A one-dimensional mixture of two Bose gases and one Fermi gas with contact repulsion

Spinless particles fill an infinite line, with ħ = 1, total density 1 and pair potentials λc δ(x − x′). We bound the ground-state energy per particle, E, at λ = 0.02, 0.1, 1 and 2.

Species | Density | Mass | c with A | c with B | c with C
A (boson) | 0.2 | 1 | 4 | 2 | 0
B (boson) | 0.7 | 2 | 2 | 8 | 3
C (fermion) | 0.1 | 1 | 0 | 3 | –

Bounds on E and e(γ) are rounded outwards (lower ones down, upper ones up). Gaps come from the printed numbers.

A Lieb–Liniger gas of density n, inverse mass μ and coupling g has the energy density μn³e(γ)/2, with γ = g/(μn). Here e rises from γ at weak coupling to π²/3, and is enclosed from its integral equation, at the unrounded γ. The lowest state of any symmetry is bosonic, so this is a lower bound for any set of species that share μ and g. Split H into such pieces, where the μ's of those that hold a species add to at most its 1/mass, and the g's of those that hold a pair to at most its λc. The pieces' energies add to a lower bound. Like fermions never meet, so their coupling counts as ∞.

λ | Piece | n | μ | g | γ | e(γ) ≥ | Energy
0.02 | AB | 0.9 | 0.15 | 0.04 | 0.296 | 0.23349 | 0.012766
0.02 | BC | 0.8 | 0.18 | 0.06 | 0.417 | 0.31366 | 0.014453
0.02 | A | 0.2 | 0.85 | 0.04 | 0.235 | 0.19042 | 0.000647
0.02 | B | 0.7 | 0.17 | 0.06 | 0.504 | 0.36855 | 0.010745
0.02 | C | 0.1 | 0.82 | ∞ | ∞ | 3.2898 | 0.001349
So E ≥ 0.03996.
0.1 | AB | 0.9 | 0.15 | 0.2 | 1.48 | 0.8546 | 0.04673
0.1 | BC | 0.8 | 0.19 | 0.3 | 1.97 | 1.041 | 0.05063
0.1 | A | 0.2 | 0.85 | 0.2 | 1.18 | 0.7226 | 0.00246
0.1 | B | 0.7 | 0.16 | 0.3 | 2.68 | 1.264 | 0.03468
0.1 | C | 0.1 | 0.81 | ∞ | ∞ | 3.289 | 0.00133
So E ≥ 0.1358.
1 | AB | 0.9 | 0.25 | 2 | 8.89 | 2.225 | 0.2028
1 | BC | 0.8 | 0.22 | 3 | 17.0 | 2.642 | 0.1488
1 | A | 0.2 | 0.75 | 2 | 13.3 | 2.501 | 0.0075
1 | B | 0.7 | 0.03 | 3 | 143 | 3.199 | 0.0165
1 | C | 0.1 | 0.78 | ∞ | ∞ | 3.289 | 0.0013
So E ≥ 0.376.
2 | AB | 0.9 | 0.32 | 4 | 13.9 | 2.526 | 0.2946
2 | BC | 0.8 | 0.179 | 6 | 41.9 | 2.997 | 0.1373
2 | A | 0.2 | 0.68 | 4 | 29.4 | 2.886 | 0.0078
2 | B | 0.7 | 0.001 | 6 | 8570 | 3.288 | 0.0006
2 | C | 0.1 | 0.821 | ∞ | ∞ | 3.289 | 0.0014
So E ≥ 0.441.

From above, a group of species shares one Lieb–Liniger wavefunction, with μ averaged over its particles and g over its pairs. Groups that overlap are independent, and add the mean field λc n n′ for each two of their species. Separate domains divide the line; n is then the density inside one, and its energy is weighted by its share.

λ | Group | Domain (share) | n | μ | g | γ | e(γ) ≤ | Energy
0.02 | A | 1 (1) | 0.2 | 1 | 0.08 | 0.400 | 0.3030 | 0.001212
0.02 | B | 1 (1) | 0.7 | 0.5 | 0.16 | 0.457 | 0.3394 | 0.029104
0.02 | C | 1 (1) | 0.1 | 1 | ∞ | ∞ | 3.290 | 0.001645
Mean field adds 0.009800, so E ≤ 0.04177.
0.1 | A | 1 (1) | 0.2 | 1 | 0.4 | 2.00 | 1.0504 | 0.00420
0.1 | B | 1 (1) | 0.7 | 0.5 | 0.8 | 2.29 | 1.1456 | 0.09824
0.1 | C | 1 (1) | 0.1 | 1 | ∞ | ∞ | 3.2899 | 0.00164
Mean field adds 0.04900, so E ≤ 0.1531.
1 | A | 1 (0.25) | 0.8 | 1 | 4 | 5.00 | 1.769 | 0.1132
1 | C | 1 (0.25) | 0.4 | 1 | ∞ | ∞ | 3.290 | 0.0263
1 | B | 2 (0.75) | 14/15 | 0.5 | 8 | 17.1 | 2.647 | 0.4035
So E ≤ 0.543.
2 | A | 1 (0.26) | 10/13 | 1 | 8 | 10.4 | 2.339 | 0.1384
2 | C | 1 (0.26) | 5/13 | 1 | ∞ | ∞ | 3.290 | 0.0243
2 | B | 2 (0.74) | 35/37 | 0.5 | 16 | 33.8 | 2.935 | 0.4596
So E ≤ 0.623.

Method | λ = 0.02 | λ = 0.1 | λ = 1 | λ = 2
E ≥, pieces of one species (0.02 s per λ) | 0.03195 | 0.1040 | 0.251 | 0.272
E ≥, pieces of up to two species (0.05 s) | 0.03996 | 0.1358 | 0.376 | 0.441
E ≥, pieces of up to three species (0.04 s) | 0.03996 | 0.1358 | 0.376 | 0.441
E ≤, all independent | 0.04177 | 0.1531 | 0.742 | 1.253
E ≤, one group | 1.06921 | 1.0693 | 1.070 | 1.070
E ≤, all apart | 0.08429 | 0.2565 | 0.749 | 0.866
E ≤, best grouping | 0.04177 | 0.1531 | 0.543 | 0.623
best gap/upper bound | 4.3% | 11% | 31% | 29%